Weighted Anderson clusters for the spin-(1, 1, ½) Heisenberg chain of edge-sharing pentagons

Each cell n ∈ ℤ has spins aₙ, bₙ and cₙ of lengths 1, 1 and ½ (ħ = 1), and

H = Σₙ [−aₙ·bₙ₊₁ + 0.5 (bₙ·cₙ + cₙ·aₙ₊₁ + aₙ·bₙ)].

Bound the ground-state energy per cell, e, by sharing each coupling among its copies in a finite cluster, equally and then optimally.

Gaps and percentage ranges come from the printed, rounded bounds, and the ranges are rounded outwards (lower ends down, upper ends up).

If the translates of K add up to H, then e is at least K's lowest level. All bounds are verified and rounded outwards. On the consecutive sites a₁, b₁, c₁, a₂, b₂ (written a₁…b₂), equal shares give

K = −a₁·b₂ + (1/2) (b₁·c₁ + c₁·a₂) + (1/4) (a₁·b₁ + a₂·b₂).

The sectors of K begin at −2.461 for total spin ½ (9 multiplets), −2.230 for 3/2 (12), −1.850 for 5/2 (9), −1.326 for 7/2 (4) and 0 for 9/2 (1). So e ≥ −2.461.

On a₁…a₃, equal shares give

K = −a₁·b₂ + (1/4) (b₁·c₁ + b₂·c₂ + c₁·a₂ + c₂·a₃ + a₁·b₁ + a₂·b₂).

The lowest sectors of K begin at −2.319 for total spin 0 (21 multiplets), −2.4202 for 1 (51), −2.218 for 2 (55) and −1.882 for 3 (39). So e ≥ −2.421.

The lowest multiplet has ⟨b₁·c₁⟩ = −0.73 and ⟨b₂·c₂⟩ = −0.52; ⟨c₁·a₂⟩ = −0.74 and ⟨c₂·a₃⟩ = −0.85; ⟨a₁·b₁⟩ = −1.502 and ⟨a₂·b₂⟩ = −1.462. To first order, moving part of a positive coupling to a copy with a higher mean raises the level, though the joint optimum need not follow this for every copy. Optimizing and rounding gives

K = −a₁·b₂ + 0.5 b₂·c₂ + 0.2 c₁·a₂ + 0.3 c₂·a₃ + 0.1 a₁·b₁ + 0.4 a₂·b₂.

The lowest sectors of K begin at −2.266 for total spin 0, −2.396 for 1, −2.318 for 2 and −2.174 for 3. So e ≥ −2.396. This cluster's −2.394 in the table below uses the shares before rounding.

Matrix-product states of bond dimension χ give e ≤ −2.193 (χ = 2), −2.240 (χ = 4), −2.268 (χ = 8), −2.278 (χ = 16) and −2.281 (χ = 32 to 48). For 8 of the 13 clusters tried, picked by their results, the table has the lower bound with equal shares, that level's total spin, and the bound with optimized shares. A gap is the distance to −2.281 as a fraction of |e| ≈ 2.281.

cluster | spins | states | equal shares | total spin | gap | optimized | gap | time
a₁…b₂ | 5 | 162 | −2.461 | ½ | 7.9% | −2.461 | 7.9% | 0.02 s
a₁…c₂ | 6 | 324 | −2.490 | 0 | 9.2% | −2.461 | 7.9% | 0.04 s
c₁…c₃ | 7 | 648 | −2.411 | ½ | 5.7% | −2.410 | 5.7% | 0.03 s
a₁…a₃ | 7 | 972 | −2.421 | 1 | 6.1% | −2.394 | 5.0% | 0.1 s
b₁…b₃ | 7 | 972 | −2.421 | 1 | 6.1% | −2.394 | 5.0% | 0.1 s
a₁…b₃ | 8 | 2916 | −2.404 | 0 | 5.4% | −2.375 | 4.1% | 0.2 s
a₁…c₃ | 9 | 5832 | −2.385 | ½ | 4.6% | −2.350 | 3.0% | 0.4 s
a₁…a₄ | 10 | 17496 | −2.380 | ½ | 4.3% | −2.343 | 2.7% | 1 s

So −2.343 ≤ e ≤ −2.281. The lower bound comes from the row a₁…a₄, whose shares are listed below. Optimized, a₁…b₃ already beats the −2.380 of ten spins with equal shares. On a₁…b₃ optimizing gains 0.029. With the rest kept equal, reweighting aₙ·bₙ₊₁ alone recovers under 0.1% of the unrounded gain; bₙ·cₙ, cₙ·aₙ₊₁ and aₙ·bₙ alone, over 99.9%.

On a₁…a₄, the rounded shares below, listed from left to right, prove e ≥ −2.343. At the optimum, some state of the lowest level gives all copies of a term one mean. The means are uncertified.

term | copies' means at equal shares | new shares | common mean at the optimum | trial state
aₙ·bₙ₊₁ | 0.96, 0.95 | −0.29, −0.71 | 0.946 | 0.923
bₙ·cₙ | −0.74, −0.65, −0.49 | 0.1, 0.17, 0.23 | −0.677 | −0.674
cₙ·aₙ₊₁ | −0.65, −0.75, −0.88 | 0.3, 0.11, 0.09 | −0.705 | −0.674
aₙ·bₙ | −1.52, −1.38, −1.47 | 0.01, 0.32, 0.17 | −1.412 | −1.368

The classical energy is −2, so fluctuations deepen it by 14.0 to 17.2%. Linear spin-wave theory gives −2.2526, above [−2.343, −2.281].

With coupling J on bₙ·cₙ, cₙ·aₙ₊₁ and aₙ·bₙ, the cluster a₁…a₃ has these rounded best shares. The upper bounds use χ ≤ 16.

J | equal-share bound | shares of bₙ·cₙ | cₙ·aₙ₊₁ | aₙ·bₙ | e ≥ | e ≤
0.25 | −1.702 | 0, 0.25 | 0.1, 0.15 | 0.05, 0.2 | −1.688 | −1.615
0.75 | −3.151 | 0.1, 0.65 | 0.3, 0.45 | 0.1, 0.65 | −3.116 | −2.967
1 | −3.889 | 0.1, 0.9 | 0.4, 0.6 | 0.1, 0.9 | −3.844 | −3.673
1.5 | −5.382 | 0.25, 1.25 | 0.75, 0.75 | 0.25, 1.25 | −5.317 | −5.113